Exactly solvable pieces for the mixed-spin (5/2, 3/2) Heisenberg model on the bilayer dice lattice, J = (1, 1, 1)

Spins 5/2 (A sites) and 3/2 (B sites) sit on the infinite bilayer dice lattice. Its 2D cell has six sites (A1, A2, B1 to B4), and B2(1,0) is B2 shifted by (1,0) cells. Each cell's 15 bonds form three symmetry classes:
class 1, J₁ = 1: A1–B2, A1–B2(1,0), A1–B2(0,1), A1–B3, A1–B3(−1,0), A1–B3(0,−1), A2–B1, A2–B1(1,0), A2–B1(0,1), A2–B4, A2–B4(−1,0), A2–B4(0,−1) (in a layer, making separate nets)
class 2, J₂ = 1: B1–B2, B3–B4 (rungs, making dimers)
class 3, J₃ = 1: A1–A2 (rungs, making dimers)
H = Σ J Sᵢ·Sⱼ counts each bond once, with ħ = 1. Bound the ground-state energy per site, e.

Decimal bounds are rounded outwards (lower ones down, upper ones up). Gaps and percentages come from the printed numbers.

Let cₖ be the mean of ⟨S·S⟩ over class k. The classes have 2, 1/3 and 1/6 bonds per site, so e = 2c₁ + (1/3)c₂ + (1/6)c₃. An operator inequality on a small piece, averaged over its symmetry copies, constrains c₁, c₂ and c₃ in any state. Minimizing e under such constraints gives a lower bound. A piece's sites are numbered as listed, and a sum of spins shares its letter with its quantum number.

Single bonds allow −21/4 ≤ c₁ ≤ 15/4 for spins 3/2 and 5/2, −15/4 ≤ c₂ ≤ 9/4 for spins 3/2 and 3/2 and −35/4 ≤ c₃ ≤ 25/4 for spins 5/2 and 5/2, so e ≥ −317/24, with the optimum c = (−21/4, −15/4, −35/4).

Stars.
(a) On the four-arm star {B1, B2, A2, A2(−1,0), A2(0,−1)}, K = S₂+S₃+S₄+S₅ and T = S₁+K give S₁·K = (1/2)T(T+1) − (1/2)K(K+1) − 15/8, with minimum −15 at (K, T) = (9, 15/2) (next −27/2 at (8, 13/2), then −12 at (7, 11/2)). Its bonds 1–3, 1–4, 1–5 (class 1) and 1–2 (class 2) give 3c₁ + c₂ ≥ −15, which the last optimum's −39/2 violates.
(b) On the seven-arm star {A1, B2, B3, B2(1,0), B2(0,1), B3(−1,0), B3(0,−1), A2}, K = S₂+…+S₈ and T = S₁+K give S₁·K = (1/2)T(T+1) − (1/2)K(K+1) − 35/8, with minimum −125/4 at (K, T) = (23/2, 9) (next −115/4 at (21/2, 8), then −105/4 at (19/2, 7)). Its bonds 1–2, 1–3, 1–4, 1–5, 1–6, 1–7 (class 1) and 1–8 (class 3) give 6c₁ + c₃ ≥ −125/4, which the last optimum's −161/4 violates.
By (a) and (b), e = (1/3)(3c₁ + c₂) + (1/6)(6c₁ + c₃) ≥ −5 − 125/24 = −245/24, now at c = (−25/6, −5/2, −25/4).

Complete multipartite pieces.
(c) On the square {B1, A1, B2, A2} (opposite corners first), K = S₁+S₂, L = S₃+S₄ and T = K+L give K·L = (1/2)T(T+1) − (1/2)L(L+1) − (1/2)K(K+1), with minimum −20 at (K, L, T) = (4, 4, 0) (next −19 at (4, 4, 1)). Its bonds 1–4, 2–3 (class 1), 1–3 (class 2) and 2–4 (class 3) give 2c₁ + c₂ + c₃ ≥ −20, which the last optimum's −205/12 satisfies.
They gain nothing, as c = (−25/6, −5/2, −25/4) still satisfies both inequalities kept for these pieces. The other is 4c₁ ≥ −18, from equal weights on the square {B3, B2(1,0), A1, A1(1,0)} (opposite corners first).

Trial states give upper bounds.
Put A2, B2 and B3 down and A1, B1 and B4 up in every cell. Then 12 of 12, 2 of 2 and 1 of 1 bonds are antiparallel, so c = (−15/4, −9/4, −25/4) and e ≤ −223/24 < −9.2916.
On each antiparallel bond, with i up and j down, now apply exp(−2iθ SˣᵢSʸⱼ), and write s = sin θ, u = cos θ. These gates commute, and a partner of spin S shortens a site's mean spin by u^(2S). Summing 2S over a site's partners gives m = 23 (A1, A2) and 18 (B1, B2, B3, B4). With g = uᵐ⁻¹, a gated bond's ⟨S·S⟩ is multiplied by gᵢgⱼ + s(gᵢ + gⱼ):
  c₁ = −(15/4)u³⁹ − (15/4)su¹⁷ − (15/4)su²²
  c₂ = −(9/4)u³⁴ − (9/2)su¹⁷
  c₃ = −(25/4)u⁴⁴ − (25/2)su²²
At s = 0.05, c ≈ (−3.9373, −2.3765, −6.5232) and e ≤ −9.7539.

Each row keeps the pieces above it, except in the last column. Gaps run from the exact fractions above to the −9.7539 of the gated state, relative to its magnitude.
pieces added | inequalities kept for these pieces (the strongest for each left side) | e ≥ | gap | e ≥ from these and single bonds
single bonds | 6 | −13.2084 | 35% | −13.2084
stars | 8 | −10.2084 | 4.7% | −10.2084
complete multipartite pieces | 2 | −10.2084 | 4.7% | −11.4584
The last column also rests on:
  for complete multipartite pieces, e = (1/6)c₂ + (1/6)(2c₁ + c₂ + c₃) + (5/12)(4c₁) ≥ −5/8 − 10/3 − 15/2 = −275/24
Of the inequalities kept in all rows together, six aren't printed above, as no bound in the table needs them.

So −10.2084 ≤ e ≤ −9.7539. The gated state leaves slack 0.8116 in (a) and 1.1030 in (b). Multiplied by 1/3 and 1/6, that is 60% and 40% of the gap of 0.4545. With e ≤ −9.7539, single bonds and the lettered inequalities force c₁ ≤ −3.522; c₂ ≤ 2.114; c₃ ≤ 2.977.

Varying J₂ alone also uses:
  6c₁ ≥ −25, from equal weights on the six-arm star {A1, B2, B3, B2(1,0), B2(0,1), B3(−1,0), B3(0,−1)}
The bound is then a broken line:
J₂ | optimal c | e ≥
0 to 1 | (−25/6, −5/2, −25/4) | −75/8 − (5/6)J₂
1 to 2 | (−15/4, −15/4, −35/4) | −215/24 − (5/4)J₂